Band bottom of a hexagonal array of quantum dots with plane group p6mm

A particle in the infinite continuum has H = −∇²/(4π²) + V. The cell is spanned by two unit vectors 120° apart. With centres in fractional coordinates, V = −3 in discs of radius 0.13 centred at (0, 0.3), (0, 0.7), (0.3, 0), (0.3, 0.3), (0.7, 0) and (0.7, 0.7); and V = 0 elsewhere. Bound its least energy E₀.

Bounds are rounded outwards (lower ones down, upper ones up), and each term in a sum's upper bound is rounded up. Percentage widths come from the printed numbers.

The discs fill f = 6×π×0.13²/(√3/2) ≈ 0.367839 of the cell. So ⟨V⟩ ≈ −1.10352, its variance is σ² ≈ 2.0928, and −3 ≤ E₀ ≤ −1.103. Wave vectors are listed in the reciprocal basis, so exp(2πi G·r) is periodic for integers G = (h, j), and |G|² = (4/3)[h² + hj + j²]. The ground state is periodic, and every wave but the constant has kinetic energy t = |G|² ≥ 4/3. Temple's bound fails, since 4/3 − 3 doesn't exceed ⟨V⟩. Capping all those t at 4/3 lowers H to 4/3 + V minus 4/3 times the projector on the constant. So E is a lower bound if 4/3 + V − E is positive, with harmonic mean at least 4/3. At E = −2.305 that mean is 1/(0.367839/(4/3 − 0.695) + 0.632161/(4/3 + 2.305)) ≈ 1.333335.

The Fourier coefficients are V(G) = V f F S, where F = 2J₁(x)/x at x = 2π|G| × radius, and S is the mean of exp(−2πi G·r) over the centres. Let w sum |V(G)|² over a set of equivalent G, so that by Parseval the w total σ². Off the constant, H ≥ t − 3, so by the Schur complement any E below −5/3 with Σ w/(t − 3 − E) ≤ ⟨V⟩ − E is a lower bound. Try E = −1.896, with F and w calculated from unrounded values:

G | count | t | x | F | S | w | w/(t − 1.104) ≤
(1, 0) | 6 | 4/3 | 0.94 | 0.893 | 0.127 | 0.09442 | 0.4118
(1, 1) | 6 | 4 | 1.63 | 0.702 | −0.476 | 0.8136 | 0.2810
(2, 0) | 6 | 16/3 | 1.89 | 0.616 | −0.206 | 0.1178 | 0.0279
(2, 1) | 12 | 28/3 | 2.50 | 0.399 | −0.103 | 0.0247 | 0.0031
(3, 0) | 6 | 12 | 2.83 | 0.283 | 0.873 | 0.4444 | 0.0408
(2, 2) | 6 | 16 | 3.27 | 0.143 | −0.436 | 0.0286 | 0.0020
(3, 1) | 12 | 52/3 | 3.40 | 0.105 | 0.270 | 0.0118 | 0.0008
(4, 0) | 6 | 64/3 | 3.77 | 0.013 | 0.539 | 0.000342 | 0.0001

The remaining 0.557, or 27% of σ², has t ≥ 76/3 and adds at most 0.0230. The total, 0.7905, is under ⟨V⟩ − E ≥ 0.7924, so E₀ ≥ −1.896, which beats −2.305.

In real space, cut out a disc of radius 0.15 around each dot, with a free (Neumann) wall, which can only lower the energy. These don't overlap, and H ≥ 0 between them. At E = −2.295 the radial solution J₀(qr) has q ≈ 5.276, no node, and u′/u ≈ −1.92 at r = 0.13. The outer solution, with decay rate 9.519 and no slope at the wall, has the lower value −1.93 there. Joined, they make a positive u with Hu ≥ Eu, so E₀ ≥ −2.295, which is no better than −1.896.

Now keep all waves below t = Λ, and write [g] for a function's matrix in them. Schur's bound subtracts ([V²] − [V]²)/(Λ − 3 − E) from [V]. Capping the kinetic energy at Λ replaces [V] by [1/(Λ + V − E)]⁻¹ − Λ + E, since a positive g is at least [1/g]⁻¹. Either way, E is a lower bound if t plus that matrix has no eigenvalue below E.

waves | Λ | Ritz (upper) | Schur | capped | width/(⟨V⟩ − E₀) | time
1 | 4/3 | −1.10 | −2.86 | −2.31 | 364% | 3 ms
7 | 4 | −1.15 | −1.89 | −1.70 | 165% | 3 ms
19 | 28/3 | −1.36 | −1.56 | −1.52 | 48% | 3 ms
73 | 28 | −1.428 | −1.453 | −1.452 | 7.2% | 7 ms
199 | 76 | −1.4346 | −1.4396 | −1.4396 | 1.5% | 38 ms
595 | 676/3 | −1.43607 | −1.43696 | −1.43696 | 0.27% | 0.5 s

So −1.43696 ≤ E₀ ≤ −1.43607. The table's percentages take ⟨V⟩ − E₀ as 0.33255. From 73 waves on, the width falls about as Λ^−1.6. The Ritz state has kinetic energy 0.30, and 58% of its weight in the discs, which fill 37%.

Second-order perturbation theory has Σw/t ≈ 0.0708 + 0.2034 + 0.0221 + 0.0026 + 0.0370 + 0.0018 + 0.0007 + 2×10⁻⁵, plus at most 0.0220. Its energy, in [−1.464, −1.441], is provably too low.

At other strengths:

V scaled by | ⟨V⟩ | capped, one wave | E₀ from 199 waves
−1 | 1.104 | 0.371 | [0.7871, 0.7899]
0.25 | −0.276 | −0.382 | [−0.2977, −0.2974]
1 | −1.104 | −2.305 | [−1.4396, −1.4346]
4 | −4.414 | −11.193 | [−8.200, −8.143]